The dipole moment μ_z of CuBr from density matrices under an energy cap

CuBr has a bond of 2.23 Å, with z pointing from Cu to Br. Ĥ is the Coulomb Hamiltonian of 6 electrons (58 more are frozen) in 8 orbitals: 14σ² 7π⁴ of Hartree–Fock (RHF) in def2-TZVP, and the span of their 5 most occupied MP2 natural virtuals. Its rounded integrals define a finite-basis problem, not the continuum one. Energies are in mEh, with totals counted from E(RHF) = −4211.408 Eh. The Fock levels are 14σ −387 (81% on Br), 7π −359 (98% on Br), 15σ 504, 8π 549 and 3δ 649. Percentages are uncertified weights of orbitals on atoms and, below, of vectors in excitations i → a of the RHF determinant (only the largest are listed).

ψ is the lowest of 318 ¹A₁ states (in C₂v), and A is the dipole moment μ_z, Σqz over all charges q, about the centre of nuclear charge (in D). Operators are projected on these states. Enclose ⟨A⟩ in ψ by semidefinite programs over the 319 elements of the one- and two-electron density matrices, given the electron number N, the spin S and an upper bound U on the energy. Bounds are rounded outwards. Widths are taken from the printed bounds; other table entries, intermediate steps and diagnostics use unrounded values.

The one-electron matrix of A has the rounded eigenvalues −6.69 (×2), −6.57, −4.71 (×2), −1.24 (×2), 0.18, and the frozen electrons add 16.24. Filling the unrounded ones from either end with 3 pairs gives A₋ = −23.7 ≤ A ≤ A₊ = 11.7. Shell by shell, RHF gives 16.236 (frozen electrons) − 2×2.863 (14σ) − 4×4.283 (7π) ≈ −6.62. Every state has ⟨O†O⟩ ≥ 0 for O ~ aa (D), a†a† (Q) and a†a (G), and ⟨O†O + OO†⟩ ≥ 0 for aaa (T1) and a†aa (T2). For O ~ a†a that keep its spin and spatial symmetry, the eigenstate ψ also obeys 5 Brillouin equations ⟨[Ĥ, O]⟩ = 0 (B) and, being the lowest, stability, ⟨[O†, [Ĥ, O]]⟩ ≥ 0 (St). So ⟨A⟩ lies between the extremes of A over all density matrices that pass these tests and have ⟨Ĥ⟩ ≤ U; no gap is needed. With U = −77.64, from full CI, verified dual solutions give these intervals, whose widths are in units of 0.0549, the distance from RHF's −6.6221 to the uncertified true −6.6770:
conditions | largest block | seconds | energy ≥ | ⟨A⟩ | width
D and occupations ≤ 2 | 13 | 0.18 | −440 | [−14.1, 0.5] | 270
DQ | 13 | 0.21 | −413 | [−13.6, −0.1] | 250
DQG | 18 | 0.53 | −87.4 | [−8.0, −5.3] | 49
DQG + B | 18 | 0.50 | −87.4 | [−6.81, −6.57] | 4.4
DQG + T1 + T2 | 132 | 17 | −77.87 | [−6.88, −6.48] | 7.3
DQG + T1 + T2 + B | 132 | 16 | −77.87 | [−6.691, −6.664] | 0.49

B removes 91% of the DQG width. It cannot raise the energy bound, since the relaxed set is closed under orbital rotations. T1 and T2 take the distance from that bound to U from 9.76 to 0.23, for which a square-root law predicts a width of 2.7×√(0.23/9.76) ≈ 0.41; it is 0.4. Keeping occupations between 0 and 2, DQG + B gives [−6.90, −6.50] without D, [−6.82, −6.56] without Q and [−8.7, −5.2] without G.

On states of this N and S, with the squares O†O sorted by O's spin, the DQG certificates read, with rounded multipliers, A + 8.0 ⪰ 0.0670(U − Ĥ) + squares, whose mean in ψ includes 58% from singlet G, 19% from singlet D and 14% from triplet D; and −5.3 − A ⪰ 0.0674(U − Ĥ) + squares, whose mean in ψ includes 57% from singlet G, 20% from singlet D and 14% from triplet D. DQG's extreme one-electron density matrices (uncertified) differ most in:
element | of A | at the minimum | in ψ | at the maximum
14σ–15σ | 3.35 | −0.100 | −0.008 | 0.081
7π–8π | 2.71 | −0.062 | 0.001 | 0.066
14σ | −2.86 | 1.959 | 1.971 | 1.963
15σ | −3.53 | 0.028 | 0.020 | 0.026
The minimum has |⟨[Ĥ, O]⟩| = 200 for the rotation of 14σ into 15σ, and a violated doublet T2 condition, led by a†(14σ) a(14σ) a(8π). The maximum has |⟨[Ĥ, O]⟩| = 190 for the rotation of 14σ into 15σ, and a violated doublet T2 condition, led by a†(14σ) a(14σ) a(8π).

Looser caps give these intervals, beside the extremes over genuine states under the same cap:
cap U | all ¹A₁ states (uncertified) | DQG | DQG + B | DQG + B + St
none | – | [−23.7, 11.7] | [−15.1, 2.8] | [−12.0, −2.0]
0 (RHF) | [−10.4, −3.0] | [−10.6, −2.7] | [−7.17, −6.20] | [−7.17, −6.20]
−75.3 (CISD) | [−7.3, −6.0] | [−8.2, −5.2] | [−6.82, −6.56] | [−6.82, −6.56]
−77.64 (full CI) | [−6.715, −6.639] | [−8.0, −5.3] | [−6.81, −6.57] | [−6.81, −6.57]

Under the RHF and CISD caps, DQG + B gives a narrower interval than perfect knowledge of which density matrices belong to states would. With no cap, B and St leave 28% of DQG's interval, and B alone 51%. The RHF value, −6.6221, is first excluded by DQG + T1 + T2 + B, and that proves that correlation in this space lowers ⟨A⟩ by 0.041 to 0.069 D. ⟨A⟩ is negative, as DQ is the first to prove, so that the Br end is the negative one.